Two-sided bounds on the π ionization energies of trans-p-coumaric acid

trans-p-Coumaric acid, C₉H₈O₃, has the SMILES OC(=O)/C=C/c1ccc(O)cc1, whose order numbers its heavy atoms. It is held planar, with these (y, z) in Å: O1 (−1.10, 4.52), C2 (−0.03, 3.67), O3 (1.12, 4.08), C4 (−0.46, 2.26), C5 (0.46, 1.28), C6 (0.23, −0.16), C7 (1.34, −1.03), C8 (1.18, −2.41), C9 (−0.11, −2.97), O10 (−0.34, −4.31), C11 (−1.23, −2.12), C12 (−1.06, −0.75), H on O1 (−0.72, 5.42), H on O10 (0.51, −4.78). The other hydrogens lie on the outer bisectors, with C–H = 1.09 Å. Ĥ is the Coulomb Hamiltonian of 8 of its 14 valence π electrons (78 electrons in all are frozen) in 8 orbitals: π₄² π₅² π₆² π₇² of Hartree–Fock (RHF) in 6-31G, and the lowest 4 of the 5 virtual π combinations closest to the STO-3G space. Its rounded integrals define a finite-basis problem, not the continuum one. Energies are in eV, with totals counted from E(RHF) = −569.826 Eh. The Fock levels are π₄ −13.08, π₅ −11.23 (28% on C5), π₆ −9.90, π₇ −8.39, π₈ 3.41 (23% on C5), π₉ 5.80 (27% on C12), π₁₀ 6.52 (25% on C2) and π₁₁ 9.49 (27% on C4). Percentages are uncertified weights of orbitals on atoms and, below, of vectors in excitations i → a of the RHF determinant (only the largest are listed).

ψ is the lowest of 1764 ¹A′ states (in Cs). Bound the vertical ionization energies I₁ ≤ I₂ ≤ …, counted within each symmetry, to ²A″ states of C₉H₈O₃⁺ in the same orbitals, with trial spaces of up to n + 1 holes and n particles (1h, 2h1p, …) and sharp floors under higher levels. Bounds are rounded outwards. Widths are taken from the printed bounds; other table entries, intermediate steps and diagnostics use unrounded values.

As exceptions, the intervals for I + ε and comparisons between bounds come from the printed numbers. In the tables, the Ritz value θ₁ is an upper bound, and so is rounded up.

A converged Temple bound fixes ψ's energy at −1.7365. Counted from there, Ritz values θ_j are upper bounds on I_j. Let W be the Gram matrix of their residuals, with W₁₁ = σ₁². Let β_m be level m + 1, rounded down after an untimed diagonalization and proved by a Cholesky factorization, so that I_(m+1) ≥ β_m. If θ_m < β_m, the eigenvalues of the m×m matrix θ_j δ_jk − W_jk/√((β_m − θ_j)(β_m − θ_k)) are lower bounds on I₁ to I_m (Lehmann; Temple for m = 1).

²A″ has 2352 states, beginning with 90% π₇ hole, 89% π₆ hole, 81% π₅ hole and 75% π₄ hole, and β₁ = 9.90, β₂ = 10.85 and β₃ = 12.33. The bare π₇ hole has θ = 8.386 + 1.737, and 18% of its variance is from 2h1p terms; its largest part is 16% π₆² π₇ → π₉². At 3h2p, θ₁ = 8.526, θ₂ = 9.992, W₁₁ = 3.084, W₂₂ = 3.211 and |W₁₂| = 0.02391. Temple gives I₁ ≥ 8.526 − 3.084/(9.90 − 8.526) ≈ 6.28. For m = 2 the diagonal is 8.526 − 3.084/2.324 = 7.20 and 9.992 − 3.211/0.858 = 6.25, and the coupling 0.02391/√(2.324×0.858) = 0.0169, so I₁ ≥ 6.24 and I₂ ≥ 7.19.
space | size | ms | θ₁ | σ₁ | I₁ ≥ (m = 1) | I₁ ≥ (m = 2) | I₁ ≥ (m = 3) | I₂ without β₁ | I₃ without β₂
1h | 4 | 14 | 10.13 | 5.61 | – | – | – | ≤ 11.64 | ≤ 12.97
2h1p | 68 | 15 | 9.65 | 5.09 | −92.12 | – | −104 | [−12.33, 11.21] | [0.05, 12.11]
3h2p | 412 | 25 | 8.53 | 1.76 | 6.28 | 6.24 | 7.53 | [7.78, 10.00] | [8.62, 11.01]
4h3p | 1176 | 210 | 8.49 | 1.29 | 7.30 | 7.77 | 8.03 | [9.17, 9.95] | [9.66, 10.91]
5h4p | 1940 | 1000 | 8.441 | 0.249 | 8.398 | 8.415 | 8.424 | [9.877, 9.903] | [10.784, 10.862]
6h5p | 2284 | 1900 | 8.4402 | 0.143 | 8.4260 | 8.4315 | 8.4348 | [9.8918, 9.9014] | [10.841, 10.860]
At 6h5p, m = 3 is 2.6 times as tight as Temple.

The best bounds, including those from β, compare with Koopmans' theorem (ε is the Fock level, as rounded) as follows, for the distinct tabulated levels enclosed to within 2 eV:
state | largest part | I | width/I | Koopmans' −ε | I + ε
1 ²A″ | 90% π₇ hole | [8.4348, 8.4402] | 0.064% | 8.39 | [0.0448, 0.0502]
2 ²A″ | 89% π₆ hole | [9.90, 9.9014] | 0.014% | 9.90 | [0.0000, 0.0014]
3 ²A″ | 81% π₅ hole | [10.85, 10.860] | 0.092% | 11.23 | [−0.380, −0.370]